⁴³Sc in the f7/2–p3/2 shell model with a Gaussian force, spin 7/2

⁴³Sc is modelled as one proton and two neutrons outside an inert ⁴⁰Ca core, in the finite basis of the orbits 0f7/2 and 1p3/2 at ε = 0 and 2.1 MeV. They interact only through the force v exp(−r₁₂²/(0.6 b)²), for oscillator orbitals of length b, with v = −60, −60, 12 and 12 MeV in triplet-even, singlet-even, triplet-odd and singlet-odd states. Bound E, the lowest of the 17 levels with spin I = 7/2.

Bounds are rounded outwards (lower ones down, upper ones up). Gaps come from the printed numbers.

Diagonal elements of the interaction V, in MeV:
f7/2–f7/2, J = 0…7: −1.68, −0.85, −0.42, −0.49, −0.22, −0.52, −0.13, −1.13
f7/2–p3/2, J = 2…5: −0.42, −0.54, −0.09, −1.05 (T = 0) and −0.68, 0.01, −0.23, 0.07 (T = 1)
p3/2–p3/2, J = 0…3: −1.27, −0.75, −0.29, −1.03
Between J = 0 pairs in f7/2, p3/2, V ≈ [−1.68, −0.64; −0.64, −1.27].

Average over all determinants of protons (f7/2)¹, neutrons (f7/2)². Pair counts times means of the unrounded V, isospin 0 then 1, are (9/8)·(−0.796) + 1.875·(−0.264) for f7/2–f7/2. With Σε = 0, this centroid, taken without regard to spin, is −1.39.

H is the sum over 3 pairs of V + (ε₁ + ε₂)/2, whose lowest eigenvalues, with their (J, T), are at least −1.833 (0, 1), −1.134 (7, 0), −0.906 (1, 0) and −0.756 (5, 0). So E ≥ 3·(−1.833) ≥ −5.50.

Minimizing ⟨H⟩ over two-body density matrices that obey necessary conditions gives a lower bound. Coupled to good angular momentum, the matrix has 30 entries, with ⟨I²⟩ = 63/4 (which fixes the spin only on average) and ⟨T²⟩ ≥ 3/4. D, Q and G require ⟨O†O⟩ ≥ 0 for O = aa, a†a† and a†a, and T1 and T2 require ⟨O†O + OO†⟩ ≥ 0 for a†a†a† and a†a†a, in blocks labelled by the rank and isospin of O. Where a row's optimum clearly violates a block not yet imposed, one is named.
conditions | blocks, largest size | E ≥ | gap | violated eigenvalue | time
D | 12, 3 | −4.73 | 63% | G(7, 0): −0.043 | 20 ms
DQ | 24, 3 | −4.73 | 63% | G(7, 0): −0.043 | 30 ms
DG | 28, 4 | −4.32 | 43% | T2(7/2, 1/2): −0.042 | 50 ms
DQG | 40, 4 | −4.32 | 43% | T2(7/2, 1/2): −0.042 | 60 ms
+T1 | 58, 12 | −4.32 | 43% | T2(7/2, 1/2): −0.042 | 0.1 s
+T2 | 79, 34 | −4.14 | 34% | – | 0.3 s
From above, diagonalization (57 states, 10 ms) gives −3.44. So −4.14 ≤ E ≤ −3.44 MeV, with the lower bound from the +T2 row, whose own certificate isn't printed. Gaps to that upper bound are shares of 2.05 MeV, the trial state's gain below the centroid.

In the trial state, the DQG certificate's squares make up its gap of 0.88 MeV (G 68%, D 32%). Of its 16 G blocks, these matter most. Listed, from unrounded values, are the lowest eigenvalue at the DQ optimum, the MeV lost if the block is dropped, its squares' value in the trial state, and the main transitions in its leading square.
block | eigenvalue | loss | value | transitions
(5, 0) | −0.04 | 0.072 | 0.45 | 91% f7/2→f7/2, 9% p3/2→f7/2
(3, 0) | −0.02 | 0.015 | 0.09 | 89% p3/2→f7/2, 6% f7/2→p3/2, 4% f7/2→f7/2

The orbits' occupations (uncertified), and the number of pairs in the fullest J = 0 isotriplet:
optimum | f7/2 | p3/2 | pairs
DQ | 2.88 | 0.12 | 1.90
DQG | 2.90 | 0.10 | 1.58
+T1 | 2.90 | 0.10 | 1.58
+T2 | 2.91 | 0.09 | 1.42
diagonalization | 2.94 | 0.06 | 1.03

The lowest level of each of these spins, with the same H, has these two lower bounds and upper bound:
I | DQG | +T2 | E ≤
1/2 | −4.21 | −4.12 | −1.26
3/2 | −4.24 | −4.14 | −1.99
5/2 | −4.28 | −4.15 | −1.55
7/2 | −4.32 | −4.14 | −3.44
9/2 | −4.36 | −3.99 | −2.09
11/2 | −4.22 | −3.76 | −2.06
13/2 | −3.85 | −3.48 | −1.70
These figures can't order I = 1/2, 3/2, 5/2, 9/2, 11/2 or 13/2 against I = 7/2.